Moment hierarchy for the spin-1/2 Heisenberg model on the J₁–J₂–J₃ simple cubic lattice, J = (1, 0.4, 0.8)

Spins 1/2 sit on the infinite J₁–J₂–J₃ simple cubic lattice. Its 3D cell has one site (A), and A(1,0,0) is A shifted by (1,0,0) cells. Each cell's 13 bonds form three symmetry classes:
class 1, J₁ = 1: A–A(1,0,0), A–A(0,1,0), A–A(0,0,1) (first neighbours, making a connected net)
class 2, J₂ = 0.4: A–A(1,1,0), A–A(1,−1,0), A–A(1,0,1), A–A(1,0,−1), A–A(0,1,1), A–A(0,1,−1) (second neighbours, making separate nets)
class 3, J₃ = 0.8: A–A(1,1,1), A–A(1,1,−1), A–A(1,−1,1), A–A(1,−1,−1) (third neighbours, making separate nets)
H = Σ J Sᵢ·Sⱼ counts each bond once, with ħ = 1. Bound the ground-state energy per site, e.

Bounds and proved ranges are rounded outwards (lower ends down, upper ends up), and a tiny safety margin can shift even round values. Gaps and percentages come from the printed numbers.

Let c₁, c₂, c₃ be the means of ⟨S·S⟩ over each class. Then e = 3c₁ + 2.4 c₂ + 3.2 c₃. Adding angular momenta shows 8c₃ ≥ −5/2 on an eight-arm star, 6c₁ + 8c₃ ≥ −4 on a 14-arm star and 9c₁ + 9c₂ + 3c₃ ≥ −9/4 on a 7-site simplex (A, A(1,0,0), A(0,−1,0), A(0,0,−1), A(1,−1,0), A(1,0,−1), A(0,−1,−1)). Multiplying by 0.2, 0.1 and 4/15 and summing gives e ≥ −1.5000.

Any state bounds e from above. These repeat a unit along the given cell vectors, perhaps with commuting or disjoint gates on top, so that interval arithmetic can evaluate them on the infinite lattice.
optimized unit | repeated by | e ≤
two unentangled spins | (1,1,0) (1,0,1) (0,1,1) | −0.95 + 10⁻⁶
two spins with 26 commuting gates exp(−iθSᶻSᶻ), one a bond, in local axes | (1,1,0) (1,0,1) (0,1,1) | −1.0973
one 16-site cluster | (2,−2,0) (1,1,2) (1,1,−2) | −1.0229
one 16-site cluster joined by four 4-site gates | (2,−2,0) (1,1,2) (1,1,−2) | −1.0513

The matrix ⟨P†Q⟩ over any list of operators is positive semidefinite in every state. A ground state averaged over symmetries keeps its energy, so entries can be equated under translations and 48 point operations, and many vanish or coincide by spin symmetries and time reversal. Optimizing over the remaining entries, or moments, is a semidefinite program, whose dual certificate is verified in interval arithmetic. The list is centred on A, with 1 included, and reach is the sum of an operator's sites' distances from the centre, in bonds. For example, with A, A(1,0,0), A(1,1,0) as sites 0 to 2, the matrix's real part, summed over components, includes
P \ Q | S₀ | S₁ | S₂ | iS₀×S₁ | iS₀×S₂
S₀ | 3/4 | c₁ | c₂ | −c₁ | −c₂
S₁ | c₁ | 3/4 | c₁ | c₁ | 0
S₂ | c₂ | c₁ | 3/4 | 0 | c₂
iS₀×S₁ | −c₁ | c₁ | 0 | 3/8 − (1/2)c₁ | (1/2)c₁
iS₀×S₂ | −c₂ | 0 | c₂ | (1/2)c₁ | 3/8 − (1/2)c₂

rung | operators added (how many) | moments | e ≥ | relative gap to −1.0973 | uncertified c₁, c₂, c₃ | seconds
1 | Sᵢ to reach 1 (27) | 9 | −2.8501 | 160% | −0.75, 0.75, −0.75 | <0.1
2 | Sᵢ·Sⱼ on bonds to reach 2 (158) | 131 | −1.5386 | 40% | −0.03, 0.00, −0.45 | 0.2
3 | Sᵢ×Sⱼ on bonds to reach 2 (158) | 305 | −1.2965 | 18% | −0.21, 0.16, −0.33 | 0.8
4 | rank-2 SᵢSⱼ on bonds to reach 2 (158) | 305 | −1.2706 | 16% | −0.23, 0.17, −0.31 | 1
5 | Sᵢ to reach 2 (125) | 330 | −1.1791 | 7.5% | −0.26, 0.21, −0.28 | 2
Rank 2 is the symmetric traceless part of the tensor product. The levels of an eight-arm star require 8c₃ ≥ −2.5, but rungs 1, 2 and 3 have −6.00, −3.60 and −2.64. Rung 4 has −2.48.

Starting from rung 4's −1.2706, each group of operators is either dropped or extended by one shell:
operators | e ≥ if dropped | next reach (how many) | moments | e ≥ if extended
Sᵢ | −1.3205 | 2 (125) | 330 | −1.1791
Sᵢ·Sⱼ on bonds | −1.3012 | not run | – | –
Sᵢ×Sⱼ on bonds | −1.3205 | not run | – | –
rank-2 SᵢSⱼ on bonds | −1.2965 | not run | – | –

Rung 5 raises the −1.5000 worked out above to −1.1791, with a separate certificate that isn't printed. So −1.1791 ≤ e ≤ −1.0973, which is 0.1473 to 0.2291 below the unentangled state's −0.95. Minimizing and maximizing a mean under rung 4 and e ≤ −1.0973 bounds it too.
symmetry-averaged mean | rung 5, uncertified | best trial state | proved range
c₁ | −0.264 | −0.268 | −0.323 to 0.078
c₂ | 0.213 | 0.233 | ≥ −0.122
c₃ | −0.280 | −0.266 | −0.346 to −0.187
S·S on A–A(2,0,0) (2 steps) | 0.258 | not run | ≥ −0.007
S·S on A–A(2,1,0) (2 steps) | −0.208 | not run | −0.312 to 0.173

At other values of J₃, rung 4 and a state with commuting gates, its repeating unit and angles chosen afresh for each row, give these bounds, beside the rung's uncertified means:
J₃ | e ≥ | e ≤ | relative gap | c₁ | c₂ | c₃ | S·S on A–A(2,0,0)
0.2 | −0.6581 | −0.5363 | 23% | −0.29 | 0.12 | −0.10 | 0.26
0.4 | −0.8130 | −0.6943 | 17% | −0.28 | 0.18 | −0.25 | 0.30
0.6 | −1.0304 | −0.8885 | 16% | −0.25 | 0.18 | −0.29 | 0.31
1 | −1.5234 | −1.3126 | 16% | −0.21 | 0.16 | −0.32 | 0.31
1.2 | −1.7828 | −1.5315 | 16% | −0.19 | 0.15 | −0.33 | 0.30
1.6 | −2.3106 | −1.9746 | 17% | −0.18 | 0.14 | −0.33 | 0.30